The double occupancy of C6 in NH₂CHCHCHCHCH₂ from density matrices under an energy cap

C₅H₈N is the planar all-trans zigzag NH₂–CH–CH–CH–CH–CH₂, numbered 1 to 6 in that order. Its chain bonds lie in the yz plane at ±30° to +y, with the even atoms towards +z, and all its angles are 120°. It has N1–C2 = 1.38, C2–C3 = 1.39, C3–C4 = 1.42, C4–C5 = 1.42, C5–C6 = 1.37, N–H = 1.01 and C–H = 1.09 Å. Ĥ is the Coulomb Hamiltonian of 7 π electrons (38 more are frozen) in 6 orbitals: π₁² π₂² π₃² π₄¹ of Hartree–Fock (ROHF) in cc-pVDZ, and the 2 virtual π combinations closest to the STO-3G space. Its rounded integrals define a finite-basis problem, not the continuum one. Energies are in mEh, with totals counted from E(ROHF) = −248.383 Eh. The spin-averaged Fock levels are π₁ −501 (55% on N1), π₂ −412 (32% on C5), π₃ −313 (33% on C3), π₄ −58 (52% on C4), π₅ 292 (30% on C2) and π₆ 407 (27% on C5). Percentages are uncertified weights of orbitals on atoms and, below, of vectors in excitations i → a of the ROHF determinant (only the largest are listed).

ψ is the lowest of 210 ²A″ states (in Cs), and A is the double occupancy of C6, n↑n↓ in its atomic π orbital. Operators are projected on these states. Atomic orbitals are the valence STO-3G functions, projected on the active orbitals and Löwdin-orthogonalized. Enclose ⟨A⟩ in ψ by semidefinite programs over the 372 elements of the spin-averaged one- and two-electron density matrices, given the electron number N, the spin S and an upper bound U on the energy. Only the mean of S² is imposed, which is weaker than working in the state of largest S_z. Bounds are rounded outwards. Widths are taken from the printed bounds; other table entries, intermediate steps and diagnostics use unrounded values.

On the ²A″ states, verified factorizations give A₋ = 0 ≤ A ≤ A₊ = 1. Every state has ⟨O†O⟩ ≥ 0 for O ~ aa (D), a†a† (Q) and a†a (G), and ⟨O†O + OO†⟩ ≥ 0 for aaa (T1) and a†aa (T2). For O ~ a†a that keep its spin and spatial symmetry, the eigenstate ψ also obeys 15 Brillouin equations ⟨[Ĥ, O]⟩ = 0 (B) and, being the lowest, stability, ⟨[O†, [Ĥ, O]]⟩ ≥ 0 (St). So ⟨A⟩ lies between the extremes of A over all density matrices that pass these tests and have ⟨Ĥ⟩ ≤ U; no gap is needed. With U = −58.73, from full CI, verified dual solutions give these intervals, whose widths are in units of 0.119, the distance from ROHF's 0.283 to the uncertified true 0.164:
conditions | largest block | seconds | energy ≥ | ⟨A⟩ | width
D and occupations ≤ 2 | 21 | 0.35 | −2038 | [A₋, 3.52] | 30
DQ | 21 | 0.53 | −149 | [A₋, 0.52] | 4.4
DQG | 36 | 1.2 | −66.6 | [0.07, 0.28] | 1.8
DQG + B | 36 | 1.3 | −66.6 | [0.10, 0.24] | 1.2
DQG + T1 + T2 | 216 | 22 | −59.8 | [0.128, 0.203] | 0.63
DQG + T1 + T2 + B | 216 | 23 | −59.8 | [0.142, 0.188] | 0.39

B removes 33% of the DQG width. It cannot raise the energy bound, since the relaxed set is closed under orbital rotations. T1 and T2 take the distance from that bound to U from 7.87 to 1.07, for which a square-root law predicts a width of 0.21×√(1.07/7.87) ≈ 0.077; it is 0.075. Keeping occupations between 0 and 2, DQG + B gives [0.09, 0.26] without D, [0.08, 0.29] without Q and [A₋, 0.42] without G.

On states of this N and S, with the squares O†O sorted by O's spin, the DQG certificates read, with rounded multipliers, A − 0.07 ⪰ 0.00477(U − Ĥ) + squares, whose mean in ψ includes 27% from singlet G, 26% from singlet D and 25% from singlet Q; and 0.28 − A ⪰ 0.00792(U − Ĥ) + squares, whose mean in ψ includes 33% from singlet G, 27% from triplet G and 21% from singlet Q. DQG's extreme one-electron density matrices (uncertified) differ most in:
element | at the minimum | in ψ | at the maximum
π₃–π₄ | 0.119 | 0.032 | −0.080
π₂–π₄ | 0.133 | 0.048 | 0.007
π₂–π₅ | 0.051 | 0.008 | −0.046
π₃–π₅ | −0.026 | 0.009 | 0.054
The minimum has |⟨[Ĥ, O]⟩| = 60 for the rotation of π₃ into π₅, and a violated doublet T2 condition, led by a†(π₆) a(π₅) a(π₄). The maximum has |⟨[Ĥ, O]⟩| = 68 for the rotation of π₃ into π₅, and a violated doublet T2 condition, led by a†(π₅) a(π₄) a(π₆).

Looser caps give these intervals, beside the extremes over genuine states under the same cap:
cap U | all ²A″ states (uncertified) | DQG | DQG + B | DQG + B + St
none | – | [A₋, A₊] | [A₋, A₊] | [A₋, 0.77]
0 (ROHF) | [0.0003, 0.51] | [A₋, 0.54] | [0.02, 0.39] | [0.02, 0.38]
−56.0 (CISD) | [0.11, 0.23] | [0.06, 0.30] | [0.09, 0.25] | [0.09, 0.25]
−58.73 (full CI) | [0.1617, 0.1661] | [0.07, 0.28] | [0.10, 0.24] | [0.10, 0.24]

Under the ROHF cap, DQG + B gives a narrower interval than perfect knowledge of which density matrices belong to states would. With no cap, B and St leave 77% of DQG's interval, and B alone 100%. The ROHF value, 0.28298, is first excluded by DQG, and DQG + T1 + T2 + B proves that correlation in this space lowers ⟨A⟩ by 0.094 to 0.141.